Two spin-½ fermions in a box with two barriers, in one dimension

Two spin-½ fermions (ħ = m = 1) move in the continuum between hard walls at x = ±8, in the potential v(x) = 4χ[−2.75, −2.25] + 0.5χ[2, 3], where χ is 1 on its interval and 0 elsewhere. They have the Rydberg-dressed repulsion w(r) = 2/[1 + (r/2)⁶]. E is the lowest singlet, and E′ the lowest triplet.

Bounds, including those on one-particle levels, are rounded outwards (lower ones down, upper ones up). Tabulated gaps come from the printed numbers.

The lowest one-particle levels are:
orbital | free wavenumber | energy to first order in v | certified at least
1 | (1/16)π | 0.0193 + 0.2428 | 0.1069
2 | (1/8)π | 0.0771 + 0.2154 | 0.1527
3 | (3/16)π | 0.1735 + 0.0065 | 0.1808
4 | (1/4)π | 0.3084 + 0.2623 | 0.4762
5 | (5/16)π | 0.4819 + 0.1848 | 0.6128
Dropping w gives E ≥ 2 × 0.1069 = 0.2138.

A preliminary trial state gives E ≤ 0.27. Bazley's inequality w ≥ P[P(w + c)⁻¹P]⁻¹P − c holds for any projection P and shift c > 0. If P keeps the orbital products with energy under the cutoff 0.27 + c, all others stay at or above 0.27, and a finite matrix gives the bound. For the orbitals (1,1) alone, ⟨w⟩ ≈ 0.890 would become 1/1.666 − 0.3 ≈ 0.300 at c = 0.3. The cutoff 0.57 keeps six singlets and gives 0.266. The best trial state's main configurations in the first eight orbitals have these uncertified weights.
orbitals | energy | in that matrix's lowest state | in the best trial state
(1,2) | 0.1069 + 0.1527 = 0.2596 | 0.8132 | 0.8055
(1,3) | 0.1069 + 0.1808 = 0.2877 | 0.0827 | 0.0838
(1,1) | 2 × 0.1069 = 0.2138 | 0.0547 | 0.0522
(2,2) | 2 × 0.1527 = 0.3054 | 0.0395 | 0.0435
(2,3) | 0.1527 + 0.1808 = 0.3335 | 0.0090 | 0.0128
(2,4) | 0.1527 + 0.4762 = 0.6289 | left out | 0.0007
(1,5) | 0.1069 + 0.6128 = 0.7197 | left out | 0.0003
all others | – | 0.0009 | 0.0012

Rayleigh–Ritz gives upper bounds, and gaps are relative to w's effect, 0.0542.
c | cutoff | states | lower | upper | gap | time
0.3 | 0.57 | 6 | 0.2669 | 0.2701 | 5.9% | 80 ms
1 | 1.27 | 20 | 0.26779 | 0.26837 | 1.1% | 80 ms
3 | 3.27 | 60 | 0.267933 | 0.267994 | 0.11% | 90 ms
10 | 10.27 | 198 | 0.267941 | 0.267975 | 0.063% | 0.17 s
30 | 30.27 | 605 | 0.267940 | 0.267975 | 0.065% | 0.87 s
So 0.267941 ≤ E ≤ 0.267975. Even without w, the enclosures of the orbital energies would leave a gap of 2.4×10⁻⁵. The trial state has ⟨w⟩ ≈ 0.00411 and largest natural occupations 1.100, 0.888, 0.011, under 0.001.

The same method encloses the other state.
state | bound without w | main orbitals and weight | lower | upper | minus E
lowest triplet | 0.2596 | (1,2), 94% | 0.267949 | 0.267983 | [−0.000026, 0.000042]

Other repulsions give:
w | E | E′ − E (≥ 0 by Lieb–Mattis)
0.2/[1 + (r/2)⁶] | [0.25825, 0.25831] | [0.00323, 0.00334]
0.5/[1 + (r/2)⁶] | [0.26291, 0.26296] | [0.00038, 0.00048]
1/[1 + (r/2)⁶] | [0.26529, 0.26533] | [0.00004, 0.00012]
3/[1 + (r/2)⁶] | [0.26967, 0.26971] | [0, 0.00004]